Bounds on the spread of a π₁ hole in phenylacetylene

Phenylacetylene, C₈H₆, is the planar ring C(CCH)–CH–CH–CH–CH–CH, numbered 1 to 6 in that order, with C7–C8 on C1. The ring atoms lie on a circle in the yz plane, with z pointing from its centre to C1 and numbers increasing from +z towards +y, and outside bonds are radial. Its bonds, and their symmetric copies, are C1–C2 = 1.41, C2–C3 = 1.40, C3–C4 = 1.40, C1–C7 = 1.43, C7–C8 = 1.21 and C–H = 1.09 Å. Ĥ is the Coulomb Hamiltonian of 8 π electrons (46 more are frozen) in 8 orbitals: π₁² π₂² π₃² π₄² of Hartree–Fock (RHF) in cc-pVDZ, and the 4 virtual π combinations closest to the STO-3G space. Its rounded integrals define a finite-basis problem, not the continuum one. Energies are in eV, with totals counted from E(RHF) = −306.400 Eh. The Fock levels are π₁ −14.16 (24% on C1), π₂ −11.57 (34% on C7), π₃ −9.33, π₄ −8.63, π₅ 5.21, π₆ 6.30, π₇ 10.16 (28% on C7) and π₈ 13.32 (24% on C1). Percentages are uncertified weights of orbitals on atoms and, below, of vectors in excitations i → a of the RHF determinant (only the largest are listed).

ψ is the lowest of 924 ¹A₁ states (in C₂v). An electron is suddenly removed from π₁. Bound the probability F(t) that the ion is left less than t above ψ, from k Lanczos steps on the normalized hole state. Their diagonal and off-diagonal elements a_k and b_k are fixed by its first 2k energy moments (ψ comes from an untimed, verified diagonalization). Bounds are rounded outwards. Widths are taken from the printed bounds; other table entries, intermediate steps and diagnostics use unrounded values.

The π₁ spin orbital has occupation 0.9830, and its hole spreads over 1204 ²B₁ states with mean a₁ = 14.488, against Koopmans' 14.16. The variance, b₁² = 3.086², is 22% π₃ π₄ → π₆, 15% π₂ π₄ → π₅ and 14% π₃² → π₅. By Cantelli, F(10) ≤ 3.086²/(3.086² + 4.488²) ≈ 0.322 and F(22) ≥ 7.512²/(3.086² + 7.512²) ≈ 0.855.

With a₂ = 21.932 and b₂ = 7.034, the orthonormal polynomials at t = 16 are p₁ = 1.512/3.086 = 0.4900 and p₂ = (−5.932×0.4900 − 3.086)/7.034 = −0.8520. So a line at 16 can hold at most 1/(1 + 0.4900² + 0.8520²) ≈ 0.509. It does so when the Lanczos matrix is extended to 3×3 with the diagonal element 16 − 7.034×0.4900/(−0.8520) ≈ 20.0, which gives the rounded weights 0.4633 at 12, 0.5088 at 16 and 0.0279 at 28.5. By the Chebyshev–Markov–Stieltjes inequalities, its weight below t, without and with that line, encloses the true one: F(16) is in [0.463, 0.973]. No gap is needed.

The chain goes on with (a, b) = (30.5, 8.1), (37.8, 12.8), …, and 32 steps take 99 ms. The table bounds F(t), and its last row the most that any cell of a fine partition of the energy axis can hold:
t | k = 1 | k = 2 | k = 4 | k = 8 | k = 16 | k = 32
10 | [0, 0.322] | [0, 0.139] | [0, 0.014] | [0, 0.004] | [0, 0.002] | [0, 0.001]
12 | [0, 0.607] | [0, 0.468] | [0, 0.206] | [0, 0.116] | [0, 0.061] | [0.014, 0.015]
13 | [0, 0.812] | [0, 0.793] | [0.006, 0.775] | [0.054, 0.752] | [0.131, 0.741] | [0.730, 0.732]
14 | [0, 0.976] | [0.026, 0.942] | [0.441, 0.810] | [0.563, 0.775] | [0.690, 0.745] | [0.730, 0.732]
15 | [0.026, 1] | [0.242, 0.963] | [0.608, 0.834] | [0.665, 0.793] | [0.721, 0.752] | [0.732, 0.736]
16 | [0.193, 1] | [0.463, 0.973] | [0.668, 0.869] | [0.700, 0.821] | [0.729, 0.767] | [0.733, 0.745]
18 | [0.564, 1] | [0.696, 0.987] | [0.723, 0.971] | [0.735, 0.953] | [0.741, 0.939] | [0.813, 0.863]
22 | [0.855, 1] | [0.858, 1] | [0.929, 0.995] | [0.953, 0.991] | [0.965, 0.988] | [0.970, 0.984]
any one line | ≤ 1 | ≤ 0.93 | ≤ 0.78 | ≤ 0.74 | ≤ 0.73 | ≤ 0.72

Diagonalization (uncertified) finds the main lines 0.72 at 12.88 (67% π₁ hole), 0.089 at 17.53 (30% π₂ π₄ → π₅), 0.016 at 18.82 (24% π₁ π₄ → π₅) and 0.11 at 19.02 (27% π₂ π₄ → π₅). The widest interval left, at t = 18, is 0.47 eV from the line at 17.53. By k = 32, at least 28% of the π₁ hole is provably outside its strongest line.

For each hole, the same bounds on F at a window's two ends bound the weight in it:
hole | occupation | a₁ | b₁ | k | heaviest Ritz line | window | weight in it
π₁ | 0.983 | 14.49 | 3.09 | 32 | 0.716 at 12.88 | 11 to 15 | [0.732, 0.736]
π₂ | 0.975 | 12.13 | 2.62 | 32 | 0.855 at 11.27 | 9 to 13 | [0.882, 0.884]
π₃ | 0.961 | 10.03 | 3.00 | 32 | 0.936 at 9.29 | 7 to 11 | [0.936, 0.937]
π₄ | 0.959 | 9.40 | 2.98 | 32 | 0.944 at 8.72 | 7 to 11 | [0.943, 0.944]